Valence bonds for a Heisenberg magnet on a graph of six sites and seven bonds

Site i has spin sᵢ and spin vector Sᵢ (ħ = 1). Enclose the lowest level E₀ of total spin 0, for
  (a) H = S₁·S₂ + 3S₂·S₃ + S₃·S₄ + S₃·S₅ + 3S₃·S₆ + 3S₄·S₆ + 3S₅·S₆, with all spins 1/2
  (b) H = 2S₁·S₂ + 2S₂·S₃ + 2S₃·S₄ + 2S₃·S₅ + 2S₃·S₆ + S₄·S₆ + S₅·S₆, with all spins 1/2
  (c) H = S₁·S₂ + 2S₂·S₃ + 3S₃·S₄ + 3S₃·S₅ + 3S₃·S₆ + S₄·S₆ + S₅·S₆, with all spins 1/2

Bounds, including those on percentages, are rounded outwards (lower ones down, upper ones up). Percentages come from the rounded numbers as printed.

(a) Let (i j) be the singlet ↑ᵢ↓ⱼ − ↓ᵢ↑ⱼ. A basis is a = (1 2)(3 4)(5 6), b = (1 6)(2 3)(4 5), c = (1 2)(3 6)(4 5), d = (1 4)(2 3)(5 6), e = (1 6)(2 5)(3 4). The operator Tᵢⱼ = ½ − 2Sᵢ·Sⱼ is 1 minus the swap, and crossed bonds reduce by (1 3)(2 4) = (1 2)(3 4) + (1 4)(2 3). It turns a, b, c, d, e into
  T₁₂: 2a, −c, 2c, −a, −a
  T₂₃: −d, 2b, −b, 2d, −b
  T₃₄: 2a, −e, −a, −a, 2e
  T₃₅: a + c, b + e, a + c, −a − b − c − e, b + e
  T₃₆: −c, −c, 2c, a + b + c + d + e, a + b + c + d + e
  T₄₆: a + c, b + d, a + c, b + d, −a − b − c − d
  T₅₆: 2a, −d, −a, 2d, −a
Here H = 15/4 + K/2 with K = −T₁₂ − 3T₂₃ − T₃₄ − T₃₅ − 3T₃₆ − 3T₄₆ − 3T₅₆, and
  Ka = −14a − c + 3d
  Kb = −10b + 4c
  Kc = 3b − 12c
  Kd = −5b − 2c − 18d − 2e
  Ke = 4a + 2b − 6e

The characteristic polynomial is x⁵ + 60x⁴ + 1388x³ + 15408x² + 81744x + 165888 = (x² + 22x + 108)(x³ + 38x² + 444x + 1536). At x = −18.44 − u, x³ + 38x² + 444x + 1536 is −(u³ + 17.32u² + 62.6608u + 0.302…), which has no zero for u ≥ 0, and at x = −18.43 it has the other sign, about 0.32. The factor x² + 22x + 108 first vanishes at −11 − √13 ≈ −14.61. So the lowest root lies between −18.44 and −18.43. Hence −5.47 ≤ E₀ ≤ −5.465. The best single pairing, (1 4)(2 3)(5 6), has −9/2, so resonance supplies between 17% and 18% of E₀.

(b) Here H = 3 + K/2 with K = −2T₁₂ − 2T₂₃ − 2T₃₄ − 2T₃₅ − 2T₃₆ − T₄₆ − T₅₆, and
  Ka = −13a − c + 2d
  Kb = −7b + 4c
  Kc = 2b − 11c
  Kd = 4a − b − 9d
  Ke = 2a − b − c − d − 8e

The characteristic polynomial is x⁵ + 48x⁴ + 894x³ + 8072x² + 35361x + 60168 = (x + 8)(x² + 18x + 69)(x² + 22x + 109). The factor x² + 22x + 109 first vanishes at −11 − 2√3 ≈ −14.46 and x² + 18x + 69 first vanishes at −9 − 2√3 ≈ −12.46. The lowest root is −11 − 2√3 ≈ −14.4641. Hence E₀ = −5/2 − √3 ≈ −4.2321. The best single pairing, (1 2)(3 5)(4 6), has −15/4, so resonance supplies about 11% of E₀.

(c) Here H = 7/2 + K/2 with K = −T₁₂ − 2T₂₃ − 3T₃₄ − 3T₃₅ − 3T₃₆ − T₄₆ − T₅₆, and
  Ka = −14a − c + 2d
  Kb = −8b + 4c
  Kc = 2b − 12c
  Kd = 4a − b − 10d
  Ke = −3b − 2c − 2d − 12e

The characteristic polynomial is x⁵ + 56x⁴ + 1228x³ + 13152x² + 68640x + 139392 = (x + 12)(x² + 20x + 88)(x² + 24x + 132). The factor x² + 24x + 132 first vanishes at −12 − 2√3 ≈ −15.46 and x² + 20x + 88 first vanishes at −10 − 2√3 ≈ −13.46. The lowest root is −12 − 2√3 ≈ −15.4641. Hence E₀ = −5/2 − √3 ≈ −4.2321. The best single pairing, (1 2)(3 4)(5 6), has −15/4, so resonance supplies about 11% of E₀.